Cutting a 12-site piece of the triangular lattice into fragments: lower bounds in the attractive Hubbard model

The sites, with one orbital each, lie on a triangular grid:

   1
 2   3       4   5
   6   7   8   9
10  11
  12

The 19 nearest-neighbour bonds are 1–2–3, 4–5, 6–7–8–9, 10–11–12, 1–3, 2–6, 3–6, 3–7, 4–8, 4–9, 5–9, 6–10, 6–11, 7–11 and 10–12. The Hamiltonian is H = −t Σ hᵢⱼ + U Σ nᵢ↑nᵢ↓, where hᵢⱼ = Σσ (c†ᵢσ cⱼσ + h.c.) hops along a bond. Here t = 1 and U = −6, so energies are in units of t.

We bound E₀, the lowest energy of this finite lattice model with 11 electrons, using interacting pieces of at most six sites.

Bounds are rounded outwards (lower ones down, upper ones up). Gaps and percentages come from the printed numbers.

From above, the best determinant found gives −36.696 and a Lanczos vector of spin 1/2 over 731,808 determinants gives E₀ ≤ −38.687, with a hopping energy of −13.2. For a lower bound, put xᵢ = nᵢ − 1 and qᵢ = xᵢ²/2. Since Σxᵢ = −1, the on-site terms equal −6Σqᵢ + 3, and any multiple μ(Σxᵢ + 1) can be subtracted. If H is cut into pieces, E₀ is at least the sum of their lowest eigenvalues, each taken over all electron numbers N and spins S (Anderson's bound).

Start with the triangles with linking pieces. A linking piece is a bond that those rings miss, with its neighbours if that makes at most six. Each term is shared equally among those of the nine pieces that contain it. Here μ = 0.6, which leaves a constant of 2.4. Like pieces share a row.

piece | how many | N, S | energy ≥
−(h₁₂ + h₁₃) − 0.5h₂₃ − 6q₁ − 3q₂ − 2q₃ − 0.6x₁ − 0.3x₂ − 0.2x₃ | 2 | 2, 0 | −6.860
−0.5(h₂₃ + h₃₆) − h₂₆ − 3q₂ − 2q₃ − 1.5q₆ − 0.3x₂ − 0.2x₃ − 0.15x₆ | 2 | 2, 0 | −4.666
−0.5(h₃₆ + h₆₇) − h₃₇ − 2(q₃ + q₇) − 1.5q₆ − 0.2(x₃ + x₇) − 0.15x₆ | 2 | 2, 0 | −4.320
−(h₄₅ + h₅₉) − 0.5h₄₉ − 3(q₄ + q₉) − 6q₅ − 0.3(x₄ + x₉) − 0.6x₅ | 1 | 4, 0 | −7.311
−(h₄₈ + h₈₉) − 0.5h₄₉ − 3(q₄ + q₈ + q₉) − 0.3(x₄ + x₈ + x₉) | 1 | 4, 0 | −6.066
−h₇₈ − 2q₇ − 3q₈ − 0.2x₇ − 0.3x₈ | 1 | 2, 0 | −3.616

So E₀ ≥ 2.4 − 2×6.860 − 2×4.666 − 2×4.320 − 7.311 − 6.066 − 3.616 = −46.285. The pieces' ground states disagree: ⟨h₄₉⟩ is −0.29 in {4, 8, 9} but 0.15 in {4, 5, 9} (the symmetry-averaged trial state has 0.76), and ⟨q₃⟩ is 0.341 in {3, 6, 7} but 0.420 in {2, 3, 6} (the trial state has 0.389). Moving a little of a term to the piece where it contributes the higher energy raises the sum.

The next table tunes the shares, then adds a free-electron piece that spans the whole graph (its minimum is −Σ|one-electron levels|), and then lets overlapping pieces trade terms Sᵢ·Sⱼ, xᵢxⱼ and longer hops that cancel in the sum. Each entry has its own tuned μ. A piece that lies inside a larger one is dropped.

pieces | how many | sites in each | equal | tuned | free piece | trades | gap/hopping energy | seconds
bonds | 19 | 2 | −56.17 | −55.63 | −47.76 | −47.76 | 69% | 2.1
stars (a site and its neighbours) | 6 | 4–6 | −42.40 | −40.99 | −40.99 | −40.83 | 16% | 7.5
connected triples | 30 | 3 | −48.26 | −45.00 | −44.36 | −44.19 | 42% | 5.1
triangles with linking pieces | 9 | 2–3 | −46.28 | −45.54 | −44.52 | −44.52 | 44% | 1.0
connected sets of four | 49 | 4 | −47.65 | −41.93 | −41.93 | −41.76 | 23% | 27
fused triangles (joined in pairs where they share a bond) with linking pieces | 7 | 2–4 | −43.27 | −42.61 | −42.50 | −42.41 | 28% | 0.9

For the stars, the three steps remove 38%, 0% and 4% of the equal shares' gap.

Here is a whole certificate on the stars, with the shares from the column “tuned” rounded. Here μ = 0.15, which leaves a constant of 2.85. Copies are images under the symmetries of H. A piece's slack is its mean in the symmetry-averaged trial state less its bound.

piece | copies | N, S | energy ≥ | slack
−(h₁₂ + h₁₃) − 0.9h₂₃ − 0.6h₂₆ − 0.45(h₃₆ + h₃₇) − 0.05h₆₇ − 6q₁ − 5.8q₂ − 5q₃ − 0.15q₆ + 0.05q₇ − 0.15(x₁ + x₃) − 0.2x₂ | 2 | 6, 0 | −10.238 | 0.368
−0.1(h₂₃ + h₁₀,₁₁) − 0.4(h₂₆ + h₆,₁₀) − 0.55(h₃₆ + h₆,₁₁) − 0.3(h₃₇ + h₇,₁₁) − 0.6h₆₇ − 0.2(q₂ + q₁₀) − (q₃ + q₁₁) − 5.55q₆ − 1.85q₇ + 0.05(x₂ + x₁₀) − 0.15x₆ − 0.1x₇ | 1 | 4, 0 | −6.225 | 0.600
−0.25(h₃₇ + h₇,₁₁) − 0.3h₆₇ − 0.45h₇₈ − 0.15q₆ − 3.85q₇ − 0.6q₈ − 0.05x₇ | 1 | tie, 2 to 4 electrons | −2.880 | 0.423
−(h₄₅ + h₅₉) − 0.5(h₄₈ + h₈₉) − 0.9h₄₉ − 5.4(q₄ + q₉) − 6q₅ + 0.25q₈ − 0.15(x₄ + x₅ + x₉) + 0.05x₈ | 1 | 3, 1/2 | −9.888 | 0.253
−0.5(h₄₈ + h₈₉) − 0.1h₄₉ − 0.55h₇₈ − 0.6(q₄ + q₉) − 0.4q₇ − 5.65q₈ − 0.2x₈ | 1 | 2, 0 | −4.459 | 0.378

So E₀ ≥ 2.85 − 2×10.238 − 6.225 − 2.880 − 9.888 − 4.459 = −41.078. The slacks of all copies add up to 2.390, which is this certificate's gap up to rounding, and 31% of that lies in the piece on {1, 2, 3, 6, 7} and its image. The best entry in the table of all the cuts gives −40.83 ≤ E₀ ≤ −38.687.